Casimir bounds for a Heisenberg magnet on a graph of eleven sites and 18 bonds

Site i has spin sᵢ and spin vector Sᵢ (ħ = 1). Enclose the lowest eigenvalue E₀ of
  (a) H = 2S₁·S₂ + 2S₁·S₃ + 3S₁·S₄ + 2S₂·S₅ + S₃·S₅ + 2S₃·S₆ + 3S₃·S₇ + S₄·S₅ + 2S₄·S₆ + 3S₄·S₈ + 2S₅·S₉ + 2S₅·S₁₀ + S₅·S₁₁ + 2S₆·S₁₁ + 2S₇·S₁₀ + 3S₇·S₁₁ + 2S₈·S₉ + 2S₈·S₁₁, with all spins 1
  (b) H = S₁·S₂ + 3S₁·S₃ + 3S₁·S₄ + S₂·S₅ + 4S₃·S₅ + 4S₃·S₆ + 3S₃·S₇ + 4S₄·S₅ + 4S₄·S₆ + 3S₄·S₈ + S₅·S₉ + S₅·S₁₀ + 4S₅·S₁₁ + 4S₆·S₁₁ + S₇·S₁₀ + 3S₇·S₁₁ + S₈·S₉ + 3S₈·S₁₁, with all spins 1/2
  (c) H = S₁·S₂ + S₁·S₃ + S₁·S₄ + S₂·S₅ + S₃·S₅ + S₃·S₆ + S₃·S₇ + S₄·S₅ + S₄·S₆ + S₄·S₈ + S₅·S₉ + S₅·S₁₀ + S₅·S₁₁ + S₆·S₁₁ + S₇·S₁₀ + S₇·S₁₁ + S₈·S₉ + S₈·S₁₁, with spin 2 on sites 1, 3, 4, 7, 8 and 11; 3/2 on sites 2, 5, 6, 9 and 10

Bounds are rounded outwards (lower ones down, upper ones up). Percentages come from the rounded numbers as printed.

(a) Giving each term its own lowest eigenvalue, E₀ ≥ −74. Larger blocks can do better, and the addition of angular momenta solves some of them.

If the spins of two groups of sites add up to p ≥ q, the scalar product of their spin vectors is at least −q(p + 1). Allowing stars (a site with some of its neighbours), write H as the sum of the left sides in
  S₁·(S₂ + S₄) ≥ −1·3 = −3
  S₁·(S₂ + S₃ + S₄) ≥ −1·4 = −4
  S₃·(S₁ + S₆ + S₇) ≥ −4
  S₄·(S₁ + S₆ + S₈) ≥ −4
  S₅·(S₂ + S₉ + S₁₀) ≥ −4
  S₅·(S₂ + S₃ + S₄ + S₉ + S₁₀ + S₁₁) ≥ −1·7 = −7
  S₆·(S₃ + S₄ + S₁₁) ≥ −4
  2S₇·(S₃ + S₁₀ + S₁₁) ≥ −2·1·4 = −8
  2S₈·(S₄ + S₉ + S₁₁) ≥ −8
  S₁₁·(S₆ + S₇) ≥ −3
The shared terms add up: 1 + 1 = 2 for S₁·S₂, S₁·S₃, S₃·S₆, S₄·S₆, S₂·S₅, S₅·S₉, S₅·S₁₀, S₆·S₁₁; 1 + 1 + 1 = 3 for S₁·S₄; 1 + 2 = 3 for S₃·S₇, S₄·S₈; 2 + 1 = 3 for S₇·S₁₁. So E₀ ≥ −49. Allowing bipartite blocks (two groups with every bond between them) gains nothing.

For an upper bound, take the state with
  S₃ + S₁₀ + S₁₁ (spin 3) and S₇ coupled to spin 2 down, with scalar product −4 and ⟨S₃ᶻ⟩ = ⟨S₁₀ᶻ⟩ = ⟨S₁₁ᶻ⟩ = −8/9, ⟨S₇ᶻ⟩ = 2/3
  S₁ᶻ = S₅ᶻ = S₆ᶻ = S₈ᶻ = 1, S₂ᶻ = S₄ᶻ = S₉ᶻ = −1
In a group of sites at its largest spin p, Sᵢ acts as sᵢ/p times the group's spin, and an inner bond gives sᵢsⱼ. The moments follow from a rule: if spins p and q are coupled to total spin S with Sᶻ = S, the first has the mean z component [S(S+1) + p(p+1) − q(q+1)]/(2S + 2). A bond between separate factors of the state gives ⟨Sᵢᶻ⟩⟨Sⱼᶻ⟩. This gives ⟨H⟩ = 2·(−1) + 2·(−8/9) + 3·(−1) + 2·(−1) − 8/9 + 2·(−8/9) + 3·(−4/3) − 1 + 2·(−1) + 3·(−1) + 2·(−1) + 2·(−8/9) − 8/9 + 2·(−8/9) + 2·(−4/3) + 3·(−4/3) + 2·(−1) + 2·(−8/9) = −115/3 ≤ −38.3333.

Hence −49 ≤ E₀ ≤ −38.3333, a gap of 28% of the trial energy's depth below the spectrum's mean (at 0).

(b) Term by term, E₀ ≥ −36.

Allowing stars, write H as the sum of the left sides in
  S₁·(S₂ + S₃ + S₄) ≥ −(1/2)·(5/2) = −5/4
  2S₃·(S₁ + S₅ + S₆ + S₇) ≥ −2·(1/2)·3 = −3
  2S₄·(S₁ + S₅ + S₆ + S₈) ≥ −3
  S₅·(S₃ + S₄ + S₁₁) ≥ −5/4
  S₅·(S₂ + S₃ + S₄ + S₉ + S₁₀ + S₁₁) ≥ −(1/2)·4 = −2
  2S₆·(S₃ + S₄ + S₁₁) ≥ −2·(1/2)·(5/2) = −5/2
  S₇·(S₃ + S₁₀ + S₁₁) ≥ −5/4
  S₈·(S₄ + S₉ + S₁₁) ≥ −5/4
  2S₁₁·(S₅ + S₆ + S₇ + S₈) ≥ −3
Here 1 + 2 = 3 for S₁·S₃, S₁·S₄, S₇·S₁₁, S₈·S₁₁; 2 + 1 + 1 = 4 for S₃·S₅, S₄·S₅; 2 + 2 = 4 for S₃·S₆, S₄·S₆, S₆·S₁₁; 2 + 1 = 3 for S₃·S₇, S₄·S₈; 1 + 1 + 2 = 4 for S₅·S₁₁. So E₀ ≥ −37/2 = −18.5. Allowing bipartite blocks gains nothing.

For an upper bound, take the state with
  S₃ + S₄ + S₉ + S₁₁ (spin 2) and S₁ + S₅ + S₆ + S₇ + S₈ (spin 5/2) coupled to spin 1/2 down, with scalar product −7 and ⟨S₁ᶻ⟩ = ⟨S₅ᶻ⟩ = ⟨S₆ᶻ⟩ = ⟨S₇ᶻ⟩ = ⟨S₈ᶻ⟩ = −7/30, ⟨S₃ᶻ⟩ = ⟨S₄ᶻ⟩ = ⟨S₉ᶻ⟩ = ⟨S₁₁ᶻ⟩ = 1/6
  S₁₀ᶻ = S₂ᶻ = 1/2
This gives ⟨H⟩ = (−7/30)·(1/2) + 3·(−7/20) + 3·(−7/20) + (1/2)·(−7/30) + 4·(−7/20) + 4·(−7/20) + 3·(−7/20) + 4·(−7/20) + 4·(−7/20) + 3·(−7/20) − 7/20 + (−7/30)·(1/2) + 4·(−7/20) + 4·(−7/20) + (−7/30)·(1/2) + 3·(−7/20) − 7/20 + 3·(−7/20) = −238/15 ≤ −15.8666.

Hence −18.5 ≤ E₀ ≤ −15.8666, a gap of 17% of the trial energy's depth below the spectrum's mean (at 0). Numerically (uncertified) E₀ ≈ −17.3485, so the upper bound has 56% of the slack.

(c) Term by term, E₀ ≥ −351/4.

Allowing stars, write H as the sum of the left sides in
  S₁·(S₂ + S₃ + S₄) ≥ −2·(13/2) = −13
  S₅·(S₂ + S₃ + S₄ + S₉ + S₁₀ + S₁₁) ≥ −(3/2)·(23/2) = −69/4
  S₆·(S₃ + S₄ + S₁₁) ≥ −(3/2)·7 = −21/2
  S₇·(S₃ + S₁₀ + S₁₁) ≥ −13
  S₈·(S₄ + S₉ + S₁₁) ≥ −13
So E₀ ≥ −267/4 = −66.75. Allowing bipartite blocks gains nothing.

For an upper bound, take the state with
  S₄ + S₉ + S₁₁ (spin 11/2) and S₈ coupled to spin 7/2 down, with scalar product −13 and ⟨S₄ᶻ⟩ = ⟨S₁₁ᶻ⟩ = −182/99, ⟨S₈ᶻ⟩ = 14/9, ⟨S₉ᶻ⟩ = −91/66
  S₁ᶻ = S₇ᶻ = 2, S₁₀ᶻ = S₂ᶻ = −3/2, S₃ᶻ = −2, S₅ᶻ = S₆ᶻ = 3/2
This gives ⟨H⟩ = 2·(−3/2) + 2·(−2) + 2·(−182/99) + (−3/2)·(3/2) + (−2)·(3/2) + (−2)·(3/2) + (−2)·2 + (−182/99)·(3/2) + (−182/99)·(3/2) − 52/11 + (3/2)·(−91/66) + (3/2)·(−3/2) + (3/2)·(−182/99) + (3/2)·(−182/99) + 2·(−3/2) + 2·(−182/99) − 39/11 − 52/11 ≤ −57.9520.

Hence −66.75 ≤ E₀ ≤ −57.9520, a gap of 15% of the trial energy's depth below the spectrum's mean (at 0).